Chiral two-photon Rabi model: third level of a sector

A doublet (σz = ±1, σ₊ = σ₋† = |↑⟩⟨↓|) couples to untruncated oscillators a and b. In units of a's quantum,
H = a†a + b†b + 0.5σz + 0.1(a²σ₊ + a†²σ₋) + 0.1(b†²σ₊ + b²σ₋).
Enclose the third-lowest eigenvalue E among the states that H connects to |1,0,↓⟩ (one quantum in a, none in b).

Bounds are rounded outwards (lower ones down, upper ones up). Gaps and percentage errors come from the printed numbers.

a²σ₊ annihilates |1,0,↓⟩, and b†²σ₊ and a†²σ₋ alternately generate |1,0,↓⟩, |1,2,↑⟩, |3,2,↓⟩, |3,4,↑⟩, |5,4,↓⟩, …. In this chain d(n) = ⟨n|H|n⟩ and β(n) = ⟨n−1|H|n⟩², counting sites from 0.
|2j+1,2j,↓⟩: d(2j) = (2j+1) + 2j − 0.5 = 4j + 0.5, β(2j) = 0.01(2j+1)(2j).
|2j+1,2j+2,↑⟩: d(2j+1) = (2j+1) + (2j+2) + 0.5 = 4j + 3.5, β(2j+1) = 0.01(2j+2)(2j+1).
Thus d = 0.5, 3.5, 4.5, 7.5, 8.5, 11.5, 12.5, 15.5, … and β = 0, 0.02, 0.06, 0.12, 0.2, 0.3, 0.42, 0.56, ….

For any weight q > 0, a link can lower the energy by at most qψ(n)² + (β/q)ψ(n−1)², by a completed square. So H ≥ diag R, with R(n) = d(n) − q(n) − β(n+1)/q(n+1) and q(0) = 0. For the tail, q(2j) = 0.625(2j+1) and q(2j+1) = 0.625(2j+2) give, for n ≥ 1,
R(2j) = 4j + 0.5 − 0.625(2j+1) − 0.016(2j+1) = 2.718j − 0.141,
R(2j+1) = 4j + 3.5 − 0.625(2j+2) − 0.016(2j+2) = 2.718j + 2.218.
Beyond site 5, R(n) ≥ R(6) = 8.013 ≥ x = 4.518, so there the pivots of H − x, eliminated inwards by p(n) = d(n) − x − β(n+1)/p(n+1), are at least q(n). From q(6) = 4.375, rounding down:
p(5): 6.982 − 0.42/4.375 → 6.886
p(4): 3.982 − 0.3/6.886 → 3.938
p(3): 2.982 − 0.2/3.938 → 2.931
p(2): −0.018 − 0.12/2.931 → −0.059
p(1): −1.018 + 0.06/0.059 → −0.002
p(0): −4.018 + 0.02/0.002 → 5.982
With two negative pivots, Sylvester's law of inertia allows at most two levels below x, so E ≥ 4.518.

Cutting the chain after site 5 can only raise each level (Ritz). At x = 4.52, rounding up:
p(5): 6.98 → 6.98
p(4): 3.98 − 0.3/6.98 → 3.938
p(3): 2.98 − 0.2/3.938 → 2.93
p(2): −0.02 − 0.12/2.93 → −0.06
p(1): −1.02 + 0.06/0.06 → −0.02
p(0): −4.02 + 0.02/0.02 → −3.02
Three are negative, so E < 4.52.

Likewise, with more digits and enough sites to converge, for levels 1 to 4:
level | uncoupled | lower | upper
1 | 0.5 | 0.4933 | 0.4934
2 | 3.5 | 3.4480 | 3.4481
3 | 4.5 | 4.5182 | 4.5183
4 | 7.5 | 7.3554 | 7.3555
Levels 2 and 3 stay at least 1.07 apart.

Levels 2 to 4 have the mean spacing D ≈ 1.95. Each row is a separate certificate, whose pivots keep more digits than the worked ones.
last site kept | lower (pivots) | upper (chain cut there) | gap/D | time
2 | 4.511 | 4.558 | 0.024 | 3 ms
3 | 4.51809 | 4.51893 | 4.3e-4 | 3 ms
4 | 4.518264 | 4.518278 | 7.2e-6 | 3 ms
5 | 4.51827043 | 4.51827054 | 5.6e-8 | 4 ms
6 | 4.5182704837 | 4.5182704846 | 4.6e-10 | 4 ms

The uncertified eigenvector's largest weights are 93.2% on |3,2,↓⟩ and 5.4% on |1,2,↑⟩, with ⟨a†a⟩ ≈ 2.89, ⟨b†b⟩ ≈ 2.03 and ⟨σz⟩ ≈ −0.865. Second-order perturbation theory about site 2 gives 4.5 + 0.06/1 − 0.12/3 ≈ 4.5200, which is too high by 0.089% of D.